Ground-state phase diagram of the Ising model on the triangular bilayer

The infinite triangular bilayer consists of the integer points (x, y, z) with z = 0 or 1, with metric R² = x² + xy + y² + z². Each site has a spin σ = ±1, and H = Σ J σᵢσⱼ + Σ Y σᵢσⱼσₖσₗ, counting each pair once, with couplings labelled by symmetry class. Y acts on every image of the square (0,0,0), (1,0,0), (0,0,1), (1,0,1) (3/2 per site).

class | R² | example | pairs per site
1 | 1 | (0,0,0) to (1,0,0), Δz = 0 | 3
1′ | 1 | (0,0,0) to (0,0,1), Δz = ±1 | 1/2
2 | 2 | (0,0,0) to (1,0,1) | 3

Bound the ground-state energy per site, E₀, for all real J₁, J₁′, J₂ and Y.

With spatial averages C = ⟨σᵢσⱼ⟩ and U = ⟨σᵢσⱼσₖσₗ⟩, the energy per site is E = 3J₁C₁ + (1/2)J₁′C₁′ + 3J₂C₂ + (3/2)YU. An inequality that holds in every state of a small cluster can be averaged over all the cluster's symmetry images. That makes it a linear constraint on these moments in any configuration, periodic or not. Below, a, b, c, … are the values on a cluster's sites, in order, and brackets give the classes of their pairs.

On the equilateral triangle a (0,0,0), b (1,0,0), c (0,1,0) [all pairs in class 1], ⟨(a+b+c)²⟩ = 3 + 6C₁ ≥ 1, as the sum is odd, so L₁ = 1 + 3C₁ ≥ 0.
On the square a (0,0,0), b (1,0,0), c (0,0,1), d (1,0,1) [ab, cd in class 1; ac, bd in 1′; ad, bc in 2; abcd in U], ⟨(1−a)(1+b)(1+c)(1−d) + (1+a)(1−b)(1−c)(1+d)⟩ = 2 − 4C₁ − 4C₁′ + 4C₂ + 2U, so L₂ = 1 − 2C₁ − 2C₁′ + 2C₂ + U ≥ 0.
On the sites of L₂, ⟨(1−a)(1+b)(1−c)(1+d) + (1+a)(1−b)(1+c)(1−d)⟩ = 2 − 4C₁ + 4C₁′ − 4C₂ + 2U, so L₃ = 1 − 2C₁ + 2C₁′ − 2C₂ + U ≥ 0.
On the sites of L₂, ⟨(1−a)(1−b)(1+c)(1+d) + (1+a)(1+b)(1−c)(1−d)⟩ = 2 + 4C₁ − 4C₁′ − 4C₂ + 2U, so L₄ = 1 + 2C₁ − 2C₁′ − 2C₂ + U ≥ 0.
On the sites of L₂, ⟨(1−a)(1−b)(1−c)(1−d) + (1+a)(1+b)(1+c)(1+d)⟩ = 2 + 4C₁ + 4C₁′ + 4C₂ + 2U, so L₅ = 1 + 2C₁ + 2C₁′ + 2C₂ + U ≥ 0.
On a (0,0,0), b (1,0,0), c (0,1,0), d (0,0,1), e (1,0,1), add these lines, whose means follow the arrows:
  2(ac + bc) + ab + de → 6C₁
  −(ad + be) → −2C₁′
  −(ae + bd) − 2(cd + ce) → −6C₂
  −abde → −U
Over 2⁵ states the least sum is −3, so L₆ = 3 + 6C₁ − 2C₁′ − 6C₂ − U ≥ 0.
On the sites of L₆, add:
  2(ac + bc) + ab + de → 6C₁
  ad + be → 2C₁′
  2(cd + ce) + ae + bd → 6C₂
  −abde → −U
Over 2⁵ states the least sum is −3, so L₇ = 3 + 6C₁ + 2C₁′ + 6C₂ − U ≥ 0.
On a (0,0,0), b (1,0,0), c (0,1,0), d (0,0,1), e (1,0,1), f (0,1,1), add:
  abde + acdf + bcef → 3U
Over 2⁶ states the least sum is −1, so L₈ = 1 + 3U ≥ 0.

These, with the obvious 1 − U ≥ 0, enclose a polytope with 8 vertices. As E is linear, its least value at a vertex bounds E₀ from below.

vertex | k with Lₖ = 0 | C₁ | C₁′ | C₂ | U | E
I | 2, 3, 4, 6 | 1 | 1 | 1 | 1 | (6J₁ + J₁′ + 6J₂ + 3Y)/2
II | 2, 3, 5, 7 | 1 | −1 | −1 | 1 | (6J₁ − J₁′ − 6J₂ + 3Y)/2
III | 1, 2, 4, 6, 7 | −1/3 | 1 | −1/3 | 1 | (J₁′ + 3Y − 2J₁ − 2J₂)/2
IV | 1, 3, 5, 6, 7 | −1/3 | −1 | 1/3 | 1 | (2J₂ + 3Y − 2J₁ − J₁′)/2
V | 2, 3, 4, 8 | 1/3 | 1/3 | 1/3 | −1/3 | (6J₁ + J₁′ + 6J₂ − 3Y)/6
VI | 2, 3, 5, 8 | 1/3 | −1/3 | −1/3 | −1/3 | (6J₁ − J₁′ − 6J₂ − 3Y)/6
VII | 1, 2, 4, 5, 7, 8 | −1/3 | 1/3 | −1/3 | −1/3 | (J₁′ − 6J₁ − 6J₂ − 3Y)/6
VIII | 1, 3, 4, 5, 6, 8 | −1/3 | −1/3 | 1/3 | −1/3 | (6J₂ − 6J₁ − J₁′ − 3Y)/6

Periodic structures realize these:
I: σ = +1 everywhere.
II: σ = −1 only where z ≡ 1 mod 2 (2-site cell).
III: σ = −1 only where y ≡ 0 mod 2 (4-site cell).
IV: σ = −1 only where y + z ≡ 0 mod 2 (4-site cell).
V: σ = −1 only at (0,0,0), with periods (1,1,0), (−1,2,0) (6-site cell).
VI: σ = +1 only at (0,0,1), (1,0,1), with periods (1,1,0), (−1,2,0) (6-site cell).
VII: σ = −1 only at (0,0,0), (1,0,0), (0,0,1), with periods (1,1,0), (−1,2,0) (6-site cell).
VIII: σ = −1 only where x − y − z ≡ 0 mod 3 (6-site cell).

As all 8 are realized, the bound is always exact. A realized vertex is a ground state wherever no adjacent vertex (in brackets) is lower, for example:
VI: 6J₁ + 6Y ≥ J₁′ + 6J₂ (II), J₁′ + 6J₂ ≥ 0 (V), J₁′ ≥ 6J₁ (VII), J₂ ≥ J₁ (VIII).
VII: 6J₁ + 3Y ≥ J₁′ + 3J₂ (II), J₁′ + 6Y ≥ 0 (III), 3J₂ + 3Y ≥ J₁′ (IV), J₁ + J₂ ≥ 0 (V), 6J₁ ≥ J₁′ (VI), 6J₂ ≥ J₁′ (VIII).
VIII: 6J₁ + J₁′ + 3J₂ + 3Y ≥ 0 (I), J₁′ + 3Y ≥ 3J₂ (III), 6Y ≥ J₁′ (IV), 6J₁ + J₁′ ≥ 0 (V), J₁ ≥ J₂ (VI), J₁′ ≥ 6J₂ (VII).

The last table starts from the box in which each moment has its own range, and admits the Lₖ by cluster size. It counts the region's vertices and those that a structure realizes. The searches whose results were kept took 0.1 s, with candidate clusters and inequalities already listed.

inequalities | vertices | realized | relative volume
none | 16 | 2 | 20.3
up to 3 sites | 16 | 2 | 13.5
up to 4 sites | 9 | 6 | 1.35
up to 5 sites | 7 | 6 | 1.02
up to 6 sites | 8 | 8 | 1.00